Handy–Bessis bounds for the potential 2/r⁴ + 2r + 0.1r³ (three dimensions, ℓ = 3)

A particle in three dimensions has H = p² + V(r), with V = 2/r⁴ + 2r + 0.1r³ and ħ = 2m = 1. Its angular momentum is ℓ = 3. Bound the lowest level of this sector, E₀.

Bounds, including derived ones, are rounded outwards (lower ones down, upper ones up). Widths and widening factors come from the printed numbers.

The reduced radial function u obeys −u″ + Uu = Eu, with U = 2r⁻⁴ + 12r⁻² + 2r + 0.1r³, and vanishes at the origin faster than any power. The lowest state has no node, so μₜ = ∫rᵗu dr are the moments of a positive measure. For a test function h, (H − E)h = R with
  R = −h″ + (0.1r³ + 2r + 12r⁻² + 2r⁻⁴ − E)h.
At E = E₀, ∫Ru dr = 0. Taking h = rᵗ for any integer t gives
  0.1μₜ₊₃ + 2μₜ₊₁ − Eμₜ − (t + 3)(t − 4)μₜ₋₂ + 2μₜ₋₄ = 0
With μ₀ = 1, in terms of E, μ₁, μ₋₁, μ₂, μ₋₂, μ₃ and μ₋₃,
  μ₋₄ = 0.5E − μ₁ − 6μ₋₂ − 0.05μ₃
  μ₋₅ = −1 + 0.5Eμ₋₁ − 0.05μ₂ − 5μ₋₃
  μ₄ = 10Eμ₁ − 120μ₋₁ − 20μ₂ − 20μ₋₃
  μ₋₆ = −1.5E + 2.95μ₁ − μ₋₁ + 18μ₋₂ + 0.5Eμ₋₂ + 0.15μ₃

Their Hankel matrix must be positive, also when weighted by r. Where that fails, some h has R > 0, which the integral above forbids at E₀. At E = 9,
  h = 20r³ − 190r² + 600r − 701 + 360r⁻¹ − 60r⁻² + r⁻⁴
  h″ = 120r − 380 + 720r⁻³ − 360r⁻⁴ + 20r⁻⁶
  R = 2r⁶ − 19r⁵ + 100r⁴ − 630.1r³ + 2946r² − 6688r + 5129 + 3880.1r⁻¹ − 8252r⁻² + 4802r⁻³ − 1771r⁻⁴ + 720r⁻⁵ − 128r⁻⁶ + 2r⁻⁸
R is positive for r > 0, with minimum 1.0 at r ≈ 2.12. As h > 0 too, the local energy E + R/h exceeds E, and E₀ > 9 (Barta).
The table has the best bounds found as more moments are used, each with an exactly checked h. Diagonalization guides the search for E. The interval's width is relative to the first excitation energy in this sector, E₁ − E₀ ≈ 3.60.

moments | matrix size | E₀ | width | seconds
r⁻⁵ to r³ | 5 | ≥ 7.9 | — | 0.03
r⁻⁶ to r⁴ | 6 | ≥ 8.1 | — | 0.04
r⁻⁷ to r⁵ | 7 | ≥ 8.4 | — | 0.05
r⁻⁸ to r⁶ | 8 | [9.2, 32.7] | 6.5 | 0.1
r⁻⁹ to r⁷ | 9 | [9.32, 10.7] | 0.38 | 0.08
r⁻¹¹ to r⁹ | 11 | [9.70, 10.11] | 0.11 | 0.2
r⁻¹³ to r¹¹ | 13 | [9.728, 9.803] | 0.021 | 0.2
r⁻¹⁵ to r¹³ | 15 | [9.772, 9.783] | 0.0031 | 0.3
r⁻¹⁷ to r¹⁵ | 17 | [9.77674, 9.7790] | 6.3×10⁻⁴ | 0.4
r⁻²¹ to r¹⁹ | 21 | [9.777122, 9.777166] | 1.2×10⁻⁵ | 0.7

With moments from r⁻¹³ to r¹¹: leaving out the matrix weighted by r widens the interval to [9.67, 10.14], by a factor of 6.3.

Let E* be the lowest level for ℓ = 4. With test functions h,
  R = −h″ + (0.1r³ + 2r + 20r⁻² + 2r⁻⁴ − E)h
  0.1μₜ₊₃ + 2μₜ₊₁ − Eμₜ − (t + 4)(t − 5)μₜ₋₂ + 2μₜ₋₄ = 0
  μ₋₄ = 0.5E − μ₁ − 10μ₋₂ − 0.05μ₃
  μ₋₅ = −1 + 0.5Eμ₋₁ − 0.05μ₂ − 9μ₋₃
  μ₄ = 10Eμ₁ − 200μ₋₁ − 20μ₂ − 20μ₋₃
At E = 10.7,
  h = 10r³ − 105r² + 386r − 597 + 456r⁻¹ − 170r⁻² + 30r⁻³ + r⁻⁴
  h″ = 60r − 210 + 912r⁻³ − 1020r⁻⁴ + 360r⁻⁵ + 20r⁻⁶
  R = r⁶ − 10.5r⁵ + 58.6r⁴ − 376.7r³ + 1941.1r² − 5201.2r + 5412.9 + 2520.9r⁻¹ − 10271r⁻² + 8661r⁻³ − 3584.7r⁻⁴ + 1152r⁻⁵ − 340r⁻⁶ + 60r⁻⁷ + 2r⁻⁸
R is positive for r > 0, with minimum 0.98 at r ≈ 2.38. Also h > 0, so E* > 10.7.
Moments from r⁻²¹ to r¹⁹ put E* in [11.490841, 11.49095], and E* − E₀ in [1.713675, 1.713828].